Lower bounds from spin-reflection positivity for a C₁₂H₁₂ hydrocarbon with one hexagon in the Hubbard model

The molecule is C₁₂H₁₂, with the SMILES C=CC=C1C=CC(=CC=C)C=C1. Its 12 carbons, numbered in that order, have one π orbital each, and the 12 bonds are 1–2–…–10, 11–12, 4–12 and 7–11. The Hamiltonian is H = −t Σ hᵢⱼ + U Σ nᵢ↑nᵢ↓, where hᵢⱼ = Σσ (c†ᵢσ cⱼσ + h.c.) hops along a bond. Here t = 1 and U = 2, so energies are in units of t.

E(M) is the lowest energy of this finite lattice model with 12 π electrons and Sᶻ = M, that is, with total spin at least M. We certify these energies and the spin gap.

Bounds are rounded outwards (lower ones down, upper ones up), unless marked ≈. Differences and percentages come from the printed numbers, and errors marked < are rounded up.

Atoms 1, 3, 5, 7, 9 and 12 form one sublattice, against six in the other, and we start from half the difference, M = 0. Exchange particles and holes for the down spins, with a sign on one sublattice. A state becomes a 924×924 matrix W, indexed by the occupations a of six up electrons and b of six down holes. H acts as L(W) = TW + WT + D∘W, where T is the spinless hopping, ∘ multiplies entries, and D(a, b) = 12 − 2a·b. The cross term is minus a Gram matrix.

Replacing a Hermitian W by |W| can't raise that term and changes no other, so some lowest state has W₀ ⪰ 0 (Lieb). If W ≻ 0 and L(W) ⪰ eW, then E(0) tr(W₀W) = tr(W₀L(W)) ≥ e tr(W₀W). This matrix form of Barta's bound needs only 924×924 factorizations for 853,776 amplitudes. The Hückel levels are ±2.228, ±1.775, ±1.360, ±1 (twice) and ±0.186. W = 1 has L(W) = 2T, so the lowest six give e ≈ 2×(−7.549) = −15.098. The best determinant found gives −9.31226 and a converged Lanczos vector −10.08210. Errors below are measured from the latter, as shares of the correlation energy between the two, 0.76984.

The matrix exp(−βT) is a projected spin-density-wave state, and multiplying its entries by exp(−gD), a Gutzwiller factor, keeps it positive. With tr W² = 1 and δ = 10⁻⁷ added to the diagonal, the largest e and the Rayleigh quotient bracket E(0) (a dash is below −100):

β | g = 0 | g = 0.05 | g = 0.1 | g = 0.2 | g = 0.3
0.3 | [−12.1, −6.1] | [−12.3, −5.7] | [−12.5, −5.3] | [−12.8, −4.5] | [−13.2, −3.8]
0.5 | [−11.05, −8.0] | [−11.3, −7.8] | [−11.5, −7.4] | [−11.9, −6.6] | [−12.3, −5.8]
0.7 | [−23, −9.0] | [−10.86, −8.8] | [−10.87, −8.6] | [−11.3, −8.0] | [−11.8, −7.2]
1.5 | [–, −9.44] | [−45, −9.72] | [−21, −9.87] | [−10.54, −9.86] | [−10.85, −9.45]
3 | [–, −9.25] | [−63, −9.60] | [−33, −9.85] | [−24, −10.016] | [−19.4, −9.77]
10 | [–, −9.11] | [–, −9.48] | [–, −9.73] | [–, −9.92] | [–, −9.71]

The best lower bound here, at β = 1.5 and g = 0.2, errs by 59%, and the best upper bound, at β = 3 and g = 0.2, by 8.6%. The latter state's own lower bound is worse than that of W = 1. Lanczos vectors grown from W = 1 needn't be positive, so δ is tuned for their lower bounds.

steps | least eigenvalue of W | δ | E(0) ≥ | error | E(0) ≤ | error
4 | −0.04 | 0.1 | −12.43 | 305% | −7.847 | 290%
8 | −0.01 | 0.1 | −10.85 | 100% | −9.838 | 32%
12 | −0.005 | 0.1 | −11.87 | 232% | −10.062 | 2.6%
16 | −8×10⁻⁴ | 0.01 | −11.47 | 180% | −10.0796 | 0.32%
24 | −3×10⁻⁵ | 3×10⁻⁴ | −10.20 | 15% | −10.08209 | 0.0013%
32 | −10⁻⁷ | 3×10⁻⁵ | −10.0900 | 1.0% | −10.08210 | <0.002%

After 75 Lanczos steps, W's eigenvalues begin 0.846, 0.361, 0.166, 0.154 and 0.137, and 10 of the 924 are below 10⁻⁷. With δ = 10⁻⁷ it proves −10.08213 ≤ E(0) ≤ −10.08210, in 9.2 s. Other sectors go the same way.

M | size of W | free electrons | E(M) ≥ | E(M) ≤ | E(M) − E(M − 1)
0 | 924 | −15.098 | −10.0822 | −10.0821 | –
1 | 792 | −14.726 | −9.8955 | −9.8954 | [0.1866, 0.1868]
2 | 495 | −12.726 | −8.5552 | −8.5551 | [1.3402, 1.3404]
3 | 220 | −10.726 | −7.0551 | −7.0550 | [1.5000, 1.5002]
4 | 66 | −8.006 | −5.3188 | −5.3187 | [1.7362, 1.7364]
5 | 12 | −4.456 | −2.9175 | −2.9174 | [2.4012, 2.4014]
6 | 1 | 0.000 | 0.0000 | 0.0000 | [2.9174, 2.9175]

So the ground state is a singlet, and the lowest state of higher spin is 0.1866 to 0.1868 above it, against 0.372 for free electrons.